Be³⁺ in a harmonic well, m = 2: a two-sided bound from Temple's inequality, and the terms that raise the lower bound

An electron moves at distance r from a charge 4 fixed at the origin, and at distance ρ from the z axis. A harmonic trap centred on the origin has frequency 0.3 along z and 0 across. E is the lowest level with angular momentum 2 about the z axis. In atomic units
  H = −∇²/2 + V, with V = 9z²/200 − 4/r.
The task is to bound E from both sides, without a basis set. Proved bounds are rounded outwards at each step, starting from unrounded values. The window and the final percentages come from the printed energies, and a number after “at most” is rounded up.

The configurations are 0 ≤ ρ ≤ r, and V = −4/r + 9r²/200 − 9ρ²/200. The lowest state is unique and has no nodes beyond those that its symmetry forces, so it is χ times a function of r and ρ, where χ = (x + iy)². As ∇²χ = 0, ∇²(χf) = χΔf, where Δf = ∇²f + 2∇χ·∇f/χ. Then
  |∇r|² = 1, |∇ρ|² = 1, ∇r·∇ρ = ρ/r, Δr = 6/r, Δρ = 5/ρ.

Let E₁ be the next level among states of this form, or the start of their continuum if there is none. On these states (H − E)(H − E₁) ≥ 0, as no level lies between. For a trial state with mean ⟨H⟩ < E₁ and variance σ² = ⟨H²⟩ − ⟨H⟩², that gives
  ⟨H⟩ − σ²/(E₁ − ⟨H⟩) ≤ E ≤ ⟨H⟩ (Temple's inequality).
E₁ may be replaced by a proved lower bound that is still above ⟨H⟩, but not by a variational estimate, which is too high. So first bound E₁ from below.

Share the kinetic energy between K = −κ∇²/2 − 4/r and L = −η²∇²/2 + 9z²/200, with κ + η² = 1.
Take K first. This is hydrogen-like, with levels −8/(κn²), and among all states with this symmetry there is one with n = 3 below those with n = 4. So its two lowest levels are at least K₀ = −8/(9κ) and K₁ = −1/(2κ).
Now take L. This is an oscillator with frequencies 0 across the axis and 0.3η along it. Motion across the axis is free, so the spectrum is continuous from its lowest point. So its two lowest levels are at least L₀ = 0.15η and L₁ = 0.15η.
By Weyl's inequality, E₁ is at least K₁ + L₀ and at least K₀ + L₁. Scan η from 0 to 0.95 in steps of 0.05. Some of the results, including the best, are:
  η | K₁ + L₀ | K₀ + L₁
  0 | −0.500 | −0.889
  0.3 | −0.505 | −0.932
  0.6 | −0.692 | −1.299
  0.9 | −2.497 | −4.544
  0.15 | −0.490 | −0.887
The best is η = 0.15, which proves E₁ ≥ −0.490.

Another way is to use 1/r ≤ 1/ρ, where ρ is the distance from the axis. The motions along and across the axis then separate. Across it, there is a two-dimensional hydrogen-like atom, with levels −8/n², and with this angular momentum the lowest two have n = 5/2 and 7/2, and are −32/25 and −32/49. Along it, there is an oscillator of frequency 0.3, whose two lowest levels of this symmetry are 0.15 and 0.75. Exciting one or the other gives at least −0.504 or −0.530, which proves E₁ ≥ −0.530.

The better of these is E₁ ≥ −0.49. Now take ψ = χP exp(−S). For any function g,
  H(χg exp(−S)) = χ(Wg + ∇S·∇g − Δg/2) exp(−S), with W = V + ΔS/2 − |∇S|²/2.
The variance is the mean square of Hψ/ψ − ⟨H⟩, the deviation of the local energy. Each round shows how much of it lies in a few regions, but chooses its term by scanning a fixed list of 18 terms for P and 3 for S. A constant in a denominator is tried at two values, and the better is used. Terms are ranked by the lower bound that they give. The best term, one of the next four, the one with the lowest ⟨H⟩ and a few drawn at random are shortlisted and optimized more thoroughly, and the best of them is kept. A large variational calculation, which is no part of the proof, is done first to set the regions and the constants, to measure gains and to judge when to stop.
The tables below are only computed. Those of the shortlists use unrounded values, and leave out near-ties with the best. For each state that is kept, P is optimized again after S is rounded, and ⟨H⟩ and σ² are enclosed by quadrature with rigorous error bounds.

Start with S = 1.4r and P = 1. The local energy is
  W = 0.2/r − 0.98 + 0.045r² − 0.045ρ²,
so its mean and variance follow from those of its terms, which are shown rounded:
  term | mean | covariances with the terms so far
  1/r | 0.466667 | 0.0435556
  r² | 7.14286 | −0.83333, 30.9767
  ρ² | 6.12245 | −0.71429, 26.5514, 24.9896
Then ⟨H⟩ ≈ −0.84075 and σ² ≤ 0.00540. Temple's correction is at most 0.00540/0.350 ≤ 0.0155, which proves −0.8563 ≤ E ≤ −0.8407.

Round 1. Of four regions, which may overlap, those with the most variance are:
  region | probability | share of σ² | mean deviation there
  r > 4 | 7% | 41% | 0.04
  ρ < 1.2 | 9% | 12% | 0.069
  ρ > 4 | 5% | 13% | −0.01
With S = αr, some shortlisted terms for P have these values of ∇S·∇g − Δg/2:
  g = ρ⁴/(1 + r)²: −16ρ²/(1 + r)² + 4αρ⁴/(r(1 + r)²) + 14ρ⁴/(r(1 + r)³) − 2αρ⁴/(1 + r)³ − 3ρ⁴/(1 + r)⁴
  g = r² − ρ²: −1 + 2αr − 2αρ²/r
  g = ρ²/(1 + r): −6/(1 + r) + 2αρ²/(r(1 + r)) + 5ρ²/(r(1 + r)²) − αρ²/(1 + r)² − ρ²/(1 + r)³
  g = rρ⁴: −16rρ² − 7ρ⁴/r + 5αρ⁴
With all the parameters optimized again for each shortlisted term:
  term | its coefficient | ⟨H⟩ | σ² | lower bound
  ρ⁴/(1 + r)² in P | 0.042 | −0.840078 | 0.00445 | −0.85278
  r² − ρ² in P | −0.038 | −0.845450 | 4.03×10⁻⁴ | −0.84658
  r² − ρ² in S | 0.048 | −0.845431 | 3.54×10⁻⁴ | −0.84643
  ρ²/(1 + r) in P | 0.15 | −0.843729 | 0.00253 | −0.85087
  rρ⁴ in P | no gain (meaning under about 1% of what is left to gain)
Keep r² − ρ² in S, although r² − ρ² in P gives a lower ⟨H⟩. Rounded, S = 1.34r + 0.048(r² − ρ²) and P = 1.
Then ⟨H⟩ ≈ −0.8454465 and σ² ≤ 3.50×10⁻⁴. Temple's correction is at most 3.50×10⁻⁴/0.355 ≤ 9.86×10⁻⁴, which proves −0.846433 ≤ E ≤ −0.845446.

Round 2. Of four regions, which may overlap, those with the most variance are:
  region | probability | share of σ² | mean deviation there
  r > 4 | 8% | 51% | 0.027
  ρ < 1.2 | 8% | 17% | −0.009
  ρ > 4 | 6% | 27% | 0.020
With S = αr + β(r² − ρ²), some shortlisted terms for P have these values of ∇S·∇g − Δg/2:
  g = ρ²/r: −6/r + 4ρ²/r³ + αρ²/r² − 2βρ²/r + 2βρ⁴/r³
  g = ρ²/(1 + r): −6/(1 + r) + 2αρ²/(r(1 + r)) + 5ρ²/(r(1 + r)²) − αρ²/(1 + r)² − 2βrρ²/(1 + r)² + 2βρ⁴/(r(1 + r)²) − ρ²/(1 + r)³
  g = 1/(3 + r²): 7/(3 + r²)² − 2αr/(3 + r²)² − 4βr²/(3 + r²)² + 4βρ²/(3 + r²)² − 4r²/(3 + r²)³
  g = r: −3/r + α + 2βr − 2βρ²/r
With all the parameters optimized again for each shortlisted term:
  term | its coefficient | ⟨H⟩ | σ² | lower bound
  ρ²/r in P | −0.043 | −0.8456665 | 1.15×10⁻⁴ | −0.845991
  ρ²/(1 + r) in P | −0.075 | −0.8457083 | 8.64×10⁻⁵ | −0.845951
  1/(3 + r²) in P | −0.29 | −0.8456075 | 2.53×10⁻⁴ | −0.846320
  r in P | −0.11 | −0.8454683 | 2.60×10⁻⁴ | −0.846199
Keep ρ²/(1 + r) in P. Rounded, S = 1.28r + 0.067(r² − ρ²) and P = 1 − 0.07ρ²/(1 + r).
Then ⟨H⟩ ≈ −0.8457178 and σ² ≤ 8.49×10⁻⁵. Temple's correction is at most 8.49×10⁻⁵/0.355 ≤ 2.40×10⁻⁴, which proves −0.845958 ≤ E ≤ −0.845717.

Round 3. Of four regions, which may overlap, those with the most variance are:
  region | probability | share of σ² | mean deviation there
  r > 4 | 7% | 51% | 0.003
  ρ < 1.2 | 8% | 19% | −0.003
  ρ > 4 | 5% | 31% | −0.003
With S = αr + β(r² − ρ²), some shortlisted terms for P have these values of ∇S·∇g − Δg/2:
  g = ρ²: 2αρ²/r − 6
  g = r² − ρ²: −1 + 2αr − 2αρ²/r + 4βr² − 4βρ²
  g = 1/(20 + r²): 7/(20 + r²)² − 2αr/(20 + r²)² − 4βr²/(20 + r²)² + 4βρ²/(20 + r²)² − 4r²/(20 + r²)³
With all the parameters optimized again for each shortlisted term:
  term | its coefficient | ⟨H⟩ | σ² | lower bound
  ρ² in P | 0.0030 | −0.8457205 | 7.59×10⁻⁵ | −0.845934
  r² − ρ² in P | −0.025 | −0.8457537 | 3.01×10⁻⁵ | −0.845838
  1/(20 + r²) in P | −4.4 | −0.8457428 | 4.43×10⁻⁵ | −0.845867
Keep r² − ρ² in P. Rounded, S = 1.287r + 0.036(r² − ρ²) and P = 1 − 0.065ρ²/(1 + r) − 0.025(r² − ρ²).
Then ⟨H⟩ ≈ −0.84575312 and σ² ≤ 3.08×10⁻⁵. Temple's correction is at most 3.08×10⁻⁵/0.355 ≤ 8.68×10⁻⁵, which proves −0.8458400 ≤ E ≤ −0.8457531.

Round 4. Of four regions, which may overlap, those with the most variance are:
  region | probability | share of σ² | mean deviation there
  r < 1.2 | 5% | 25% | 0.001
  r > 4 | 7% | 34% | −0.002
  ρ < 1.2 | 8% | 30% | 0.002
With S = αr + β(r² − ρ²), some shortlisted terms for P have these values of ∇S·∇g − Δg/2:
  g = ρ²/(5 + r): −6/(5 + r) + 2αρ²/(r(5 + r)) + 5ρ²/(r(5 + r)²) − αρ²/(5 + r)² − 2βrρ²/(5 + r)² + 2βρ⁴/(r(5 + r)²) − ρ²/(5 + r)³
  g = r²: −7 + 2αr + 4βr² − 4βρ²
  g = ρ²/(20 + r²): −6/(20 + r²) + 2αρ²/(r(20 + r²)) + 11ρ²/(20 + r²)² − 2αrρ²/(20 + r²)² − 4βr²ρ²/(20 + r²)² + 4βρ⁴/(20 + r²)² − 4r²ρ²/(20 + r²)³
  g = 1/(1 + r): 3/(r(1 + r)²) − α/(1 + r)² − 2βr/(1 + r)² + 2βρ²/(r(1 + r)²) − 1/(1 + r)³
With all the parameters optimized again for each shortlisted term:
  term | its coefficient | ⟨H⟩ | σ² | lower bound
  r² in S | no gain
  ρ² in P | 0.0012 | −0.84575993 | 2.69×10⁻⁵ | −0.8458355
  1/(20 + r²) in P | −3.2 | −0.84576294 | 1.68×10⁻⁵ | −0.8458101
  ρ²/(5 + r) in P | 0.029 | −0.84576093 | 2.51×10⁻⁵ | −0.8458316
  r² in P | 0.0012 | −0.84575993 | 2.69×10⁻⁵ | −0.8458355
  ρ²/(20 + r²) in P | 0.15 | −0.84575598 | 2.48×10⁻⁵ | −0.8458257
  1/(1 + r) in P | 0.093 | −0.84575983 | 1.36×10⁻⁵ | −0.8457981
Keep 1/(1 + r) in P, although 1/(20 + r²) in P gives a lower ⟨H⟩. Rounded, S = 1.254r + 0.045(r² − ρ²) and P = 1 − 0.084ρ²/(1 + r) − 0.022(r² − ρ²) + 0.09/(1 + r).
Then ⟨H⟩ ≈ −0.84575908 and σ² ≤ 1.40×10⁻⁵. Temple's correction is at most 1.40×10⁻⁵/0.355 ≤ 3.95×10⁻⁵, which proves −0.8457986 ≤ E ≤ −0.8457590.
In one more round, the best term closes less than a fifth of the gap from the last table's best bound to the large calculation's E, so stop here.

The window is 4.0×10⁻⁵ wide, at most 4.0×10⁻⁵ of the binding energy below the continuum for this symmetry at 0.15. The large variational calculation gives E ≈ −0.8457716 and E₁ ≤ −0.4 (computed). So 68% of the window lies below E, and a better bound on E₁ could cut Temple's correction by at most 21%.